Bounds from closed walks for the Hubbard model on the two-leg ladder at n = 1

Spin-½ electrons move on an infinite one-dimensional lattice with sites A and B in each cell. Each cell's bonds, with the far end's cell offset in brackets, are of two types:
  α (legs): A–A(1), B–B(1)
  β (rungs): A–B
Each site has three bonds.

  H = −Σ_bonds t T_ij + Σ_sites U d_i,

with T_ij = Σ_σ (c†_iσ c_jσ + h.c.), n_i = n_i↑ + n_i↓ and d_i = n_i↑ n_i↓. Here t = 1 and U = 4. There is n = 1 electron per site, and e is the ground-state energy per site. What do closed walks prove about e and ⟨d⟩?

Bounds are rounded outwards (lower ones down, upper ones up). Gaps come from the printed bounds, as does the percentage after “at least”, which is rounded down.

The Langer–Mattis bound. The lattice is bipartite, so averaging over particle–hole conjugation makes every ⟨n_iσ⟩ = ½. Then b_iσ = (2n_i,−σ − 1)c_iσ has {b, b†} = 1 and ⟨{c, b†}⟩ = 0, so c and b obey Pauli's principle as two orbitals would. Since d = (c†b + b†c)/4 + n_σ/2, H is quadratic in them apart from U/4 per site, and a level ε of the hopping matrix gives the block [[ε, 0.5], [0.5, 0]] for each spin. Filling the negative levels gives
  e ≥ 1 − avg √(ε² + 1),
where avg is the mean over that matrix's spectrum. The Fermi sea in a staggered magnetic field ±Δ has ⟨d_i⟩ = ¼ − m_i², m_i being its staggered shift of ⟨n_i↑⟩. With |U|m² ≥ 2Δm − Δ²/|U|,
  e ≤ 1 + Δ²/4 − avg √(ε² + Δ²).

At wave number k the levels solve ε² + (4 cos k)ε + 1 + 2 cos 2k = 0. Let w count the walks of j steps to each site. Then Σw², averaged over the start, is M_2j = avg ε^2j.
  From A (and likewise B), by j:
    1: 1 on A(−1), B, A(1). Σw² = 3.
    2: 3 on A; 2 on B(−1), B(1); 1 on A(−2), A(2). Σw² = 19.
    3: 7 on B; 6 on A(−1), A(1); 3 on B(−2), B(2); 1 on A(−3), A(3). Σw² = 141.
    4: 19 on A; 16 on B(−1), B(1); 10 on A(−2), A(2); 4 on B(−3), B(3); 1 on A(−4), A(4). Σw² = 1107.
    5: 51 on B; 45 on A(−1), A(1); 30 on B(−2), B(2); 15 on A(−3), A(3); 5 on B(−4), B(4); 1 on A(−5), A(5). Σw² = 8953.
    6: 141 on A; 126 on B(−1), B(1); 90 on A(−2), A(2); 50 on B(−3), B(3); 21 on A(−4), A(4); 6 on B(−5), B(5); 1 on A(−6), A(6). Σw² = 73789.
So M_2 = 3, M_4 = 19, M_6 = 141, M_8 = 1107, M_10 = 8953 and M_12 = 73789.

In x = ε², the square root has negative even derivatives and positive odd ones. So Gauss's quadrature overestimates its mean, and Radau's, with an extra node at x = 0, underestimates it.
  One Gauss node, at M_2: e ≥ 1 − √(3 + 1) ≥ −1.0000.
  One Radau node, at M_4/M_2 = 19/3 with weight M_2²/M_4 = 9/19, and Δ = 1.5: 1 + 0.5625 − (10/19) × 1.5 − (9/19)√(19/3 + 2.25) gives e ≤ −0.6147.
More nodes are zeros of the orthogonal polynomials P_(j+1) = εP_j − a_j P_(j−1), with a_j = 3, 10/3, 31/15, 303/155, 8530/3131, 330863/172306. Each sum is of weight × square root, and its bound is certified from unrounded values.
  Gauss, to M_6: 5x² − 42x + 31 = 0 at 0.81769 and 7.58231; 0.67739 × 1.34822 + 0.32261 × 2.92956 ≈ 1.85838, so e ≥ −0.8584.
  Radau, to M_8, Δ = 1.49: 31x² − 321x + 576 = 0 at 2.30949 and 8.04535; 0.35069 × 1.49000 + 0.38772 × 2.12828 + 0.26159 × 3.20397 ≈ 2.18583, so e ≤ −0.6308.
  Gauss, to M_10: 101x³ − 1321x² + 4188x − 1706 = 0 at 0.47631, 4.24092 and 8.36198; 0.56099 × 1.21503 + 0.22766 × 2.28931 + 0.21135 × 3.05974 ≈ 1.84948, so e ≥ −0.8495.
  Radau, to M_12, Δ = 1.48: 1706x³ − 25589x² + 104661x − 89684 = 0 at 1.16090, 5.30914 and 8.52937; 0.23802 × 1.48000 + 0.39226 × 1.83066 + 0.18908 × 2.73853 + 0.18064 × 3.27411 ≈ 2.17960, so e ≤ −0.6320.
Walks of 16 steps give −0.8483 ≤ e ≤ −0.6320, and of 24 or 32 steps give −0.8480 ≤ e ≤ −0.6321, in <0.1 s. By Radau's rule the lower formula is at most −0.8479.

Anderson's bound instead spreads one cell of H − μN over equivalent terms of an operator h on the sites A0 B0 A1 B1 A2 B2, numbered from 1, and takes its lowest level over all particle numbers. Sites are named by position, so B1 is site B of cell 1. The best weights, at μ = 2.58, round to
  h = −2(T_13 + T_24 + T_35 + T_46)/4 − 0.3(T_12 + T_56)/2 − 0.7 T_34 + 2.11(d_1 + d_2 + d_5 + d_6)/4 + 5.89(d_3 + d_4)/2 − 1.83(n_1 + n_2 + n_5 + n_6)/4 − 3.33(n_3 + n_4)/2.
With 0, 1, 2, … electrons the lowest levels are about 0.00, −2.61, −4.58, −5.38, −6.06, −6.56, −6.952, −6.946, −6.84, −6.54, −6.13, −4.55, −2.32. The proved minimum gives e ≥ [−6.9521 + 2.58 × 2]/2 ≥ −0.8961.
Below, U varies, and the best bounds' gap is relative to |upper bound|.
U | Langer–Mattis | cluster | upper bound | gap
1 | −1.2291 | −1.4311 | −1.1813 | 4.0%
2 | −1.0720 | −1.2244 | −0.9495 | 13%
4 | −0.8480 | −0.8961 | −0.6321 | 34%
8 | −0.5835 | −0.5215 | −0.3567 | 46%
16 | −0.3446 | −0.2631 | −0.1850 | 42%
The cluster is better at U = 8 and 16. At large U the two formulas tend to −6/|U| and −3/|U|.

At U = 4, a matrix-product state of bond dimension 100 improves the upper bound to −0.7074, so at least 34% of the gap between the two 32-step bounds lies on the upper side. Thus −0.8480 ≤ e ≤ −0.7074. The lower bound comes from walks of 32 steps, by a separate certificate that is not shown. Since e is concave in U with slope ⟨d⟩, the chord to U = 8 gives ⟨d⟩ ≥ (−0.5215 + 0.7074)/4 ≥ 0.046, and that to U = 1 gives ⟨d⟩ ≤ (−0.7074 + 1.2291)/3 ≤ 0.174. Uncertified, the lower formula's slope is 0.091, and the best trial state has 0.110.